Closed-walk bounds for the Γ-matrix Kitaev model on the honeycomb lattice with third-neighbour bonds, K = (3, 1)

Eight-level systems, each with seven anticommuting Hermitian matrices Γ that square to 1, sit on the infinite honeycomb lattice with third-neighbour bonds. Its 2D cell has two sites (A1, A2), and A2(−1,0) is A2 shifted by (−1,0) cells. Each cell's six bonds form two symmetry classes:
class 1, K₁ = 3: A1–A2, A1–A2(−1,0), A1–A2(0,−1) (first neighbours, making a connected net)
class 2, K₂ = 1: A1–A2(1,−1), A1–A2(−1,1), A1–A2(−1,−1) (third neighbours, making separate nets)
A site uses a different Γ for each of its bonds in H = Σ K ΓᵢΓⱼ. Bound the ground-state energy per site, e, without assuming a flux sector.

Bounds are rounded outwards (lower ones down, upper ones up), and any percentage after “over” down. Gaps come from the printed bounds.

Kitaev's mapping turns H into free Majorana fermions with conserved bond signs uᵢⱼ = −uⱼᵢ = ±1. For the best signs, e = −⟨|ε|⟩/2, averaged over the eigenvalues ε of Mᵢⱼ = iKuᵢⱼ. Row sums show |ε| ≤ 12. The moments μₙ = ⟨εⁿ⟩ count closed walks, and odd loops cancel against their reverses. Let w₁, w₂ be the mean product of iu around these loops, from −1 (π flux) to 1:
w₁: A1–A2–A1(1,0)–A2(0,−1), six squares a cell
w₂: A1–A2(0,−1)–A1(1,0)–A2(1,−1), three squares a cell
With ΣK² = 30 at A1,
  μ₂ = 30
  μ₄ = 1554 + 648w₁ + 108w₂
  μ₆ = 95100 + 89424w₁ + 16200w₂ + 25602v
where −1 ≤ v ≤ 1 averages the 83 further loops a cell that 6 steps can trace.

Cauchy–Schwarz gives e ≥ −√μ₂/2 ≥ −2.7387. An even polynomial that touches t = |ε| from above at 5 and 6 uses more:
  135900 + 13711t² − 152t⁴ + t⁶ − 79860t = (t − 5)²(t − 6)²(151 + 22t + t²) ≥ 0.
Averaging gives 79860⟨|ε|⟩ ≤ 406122 − 9072w₁ − 216w₂ + 25602v, which is at most 441012, at w₁ = −1, w₂ = −1 and v = 1. So e ≥ −3341/1210 > −2.7612.

For a trial sector, take u = 1 along each bond as listed, but −1 on A1–A2(0,−1), repeated in every cell. Then w₁ = −1 and w₂ = 1, and this sector has μ₄ = 1014 and μ₆ = 35814. Hölder's inequality gives e ≤ −√(μ₂³/μ₄)/2 ≤ −2.5800, and polynomials under |ε| of degree 8 and 60 give −2.6483 and −2.6686. An uncertified band sum is −2.6687.

Any even polynomial above |ε| on [0, 12] bounds e from below once every loop is given its worst flux. A linear program picks one of each degree, and Sturm's theorem checks it. The last two columns describe the uncertified optimum, and like the gap they use the loop relations.
degree | loop types | e ≥ | with loop relations | relative gap to −2.6686 | touches at t | w₁, w₂
2 | 0 | −2.7387 | −2.7387 | 2.6% | 5.5 | –
4 | 2 | −2.7387 | −2.7214 | 2.0% | 5.4, 12.0 | −1, 1
6 | 17 | −2.7387 | −2.6829 | 0.54% | 4.3, 6.5 | −0.96, 1
8 | 107 | −2.7387 | −2.6775 | 0.33% | 3.3, 6.0, 12.0 | −1, 1
Two loops of type 1 merge into one of type 2, whose sign is their product. That relation requires −2w₁ − w₂ ≤ 1. Without the relations, the optimum at degree 4 has w₁ = −1 and w₂ = −0.06, which makes the left side 2.06.

The best lower bound is the table's entry for degree 8 with loop relations, from a separate polynomial that isn't printed. So −2.6775 ≤ e ≤ −2.6686. At degree 8 with the loop relations, w₁ ≥ −0.87 would force e ≥ −2.6681, so over 93% of those squares have π flux; and w₂ ≤ 0.74 would force e ≥ −2.6681, so over 87% of those squares have zero flux.